Exact dimer ground states of a spin-½ chain with two dimers and a lone spin per cell

Each cell n ∈ ℤ has spins aₙ, bₙ, cₙ, dₙ and fₙ of length ½ (ħ = 1), in that order. With Tₙ = aₙ + bₙ and Uₙ = cₙ + dₙ,

H = D + λV, D = Σₙ [0.5 Tₙ² + 0.5 Uₙ²], V = Σₙ [cₙ·Tₙ + fₙ·Uₙ₊₁ − bₙ·Uₙ + fₙ·Uₙ].

Singlets on these dimers have energy 0. Bracket the range −λ₋ ≤ λ ≤ λ₊ in which no state is lower.

Bounds are rounded outwards (lower ones down, upper ones up), but values after ≈ are rounded to the nearest. Percentages come from the printed bounds.

If C is a spin, or a sum of spins, outside a dimer of total spin T, and has length at most ℓ, then −r T²/2 ≤ C·T ≤ ℓ T²/2, with r = 1 for ℓ = ½ and ℓ + 1 otherwise, the triplet being the worst case. H ≥ 0 as long as each dimer's term in D pays for its terms in λV.

For λ > 0, the terms of V, grouped by dimer, obey cₙ·Tₙ ≥ −Tₙ²/2 and (fₙ₋₁ + fₙ)·Uₙ − bₙ·Uₙ ≥ −(2 + 1/2) Uₙ²/2, so λ₊ ≥ 2/5. H is also the sum of the translates of

0.5 T₂² + 0.5 U₂² + λ[c₂·T₂ + f₁·U₂ − b₂·U₂ + f₂·U₂],

which on f₁…f₂ first turns negative at |λ| = 0.4626 for total spin 0, 0.7057 for 1 and 1.4522 for 2 (and no sooner for any other), so λ₊ ≥ 0.462.

Any state with ⟨λV⟩ < 0 wins once |λ| > ⟨D⟩/|⟨V⟩|. Trial states that gained little or nothing are left out. As a product state that repeats every two cells, couple a₁ with b₁ to a singlet, so that ⟨a₁·b₁⟩ = −3/4; likewise c₁ with d₁; likewise f₁ with c₂; likewise a₂ with b₂; likewise d₂ with f₂. Per cell this has ⟨D⟩ = 3/8 and ⟨V⟩ = −3/4, so λ₊ ≤ 1/2. The best state of a finite run, with singlets and unpolarized lone spins elsewhere, gives λ₊ ≤ 0.4626 on f₁…f₂ (total spin 0). Sharing each term among its copies in a cluster, equally or optimally, gives these lower bounds on λ₊:

best cluster tried of each length | equal shares | optimized | short of 0.4626 by | time
f₁…f₂ | 0.4625 | 0.4625 | 0.022% | 0.03 s

So 0.4625 ≤ λ₊ ≤ 0.4626. The lower bound comes from the row f₁…f₂, and the upper from the finite run f₁…f₂, by separate certificates that are not printed.

For λ < 0, the terms of −V, grouped by dimer, obey −cₙ·Tₙ ≥ −(1/2) Tₙ²/2 and bₙ·Uₙ − (fₙ₋₁ + fₙ)·Uₙ ≥ −(1 + 1) Uₙ²/2, so λ₋ ≥ 1/2. H is also the sum of the translates of

0.5 T₂² + 0.5 U₂² + λ[c₂·T₂ + f₁·U₂ − b₂·U₂ + f₂·U₂],

which on f₁…f₂ first turns negative at |λ| = 2.9354 for total spin 0, 1.3415 for 1, 0.7544 for 2 and 2.0000 for 3, so λ₋ ≥ 0.754.

As a product state that repeats every cell, couple a₁ + d₁ (spin 1) with b₁ to total spin ½, pointing up, so that, for example, ⟨a₁·b₁⟩ = −1/2, ⟨aᶻ₁⟩ = 1/3 and ⟨bᶻ₁⟩ = −1/6; point c₁, f₁ up. Per cell this has ⟨D⟩ = 7/6 and ⟨V⟩ = 3/2, so λ₋ ≤ 7/9 ≈ 0.7778. Finite runs give λ₋ ≤ 0.7545 on f₁…f₂ (total spin 2). Clusters give these lower bounds on λ₋:

best cluster tried of each length | equal shares | optimized | short of 0.7545 by | time
f₁…f₂ | 0.7544 | 0.7544 | 0.013% | 0.03 s

So 0.7544 ≤ λ₋ ≤ 0.7545. The lower bound comes from the row f₁…f₂, and the upper from the finite run f₁…f₂, by separate certificates that are not printed.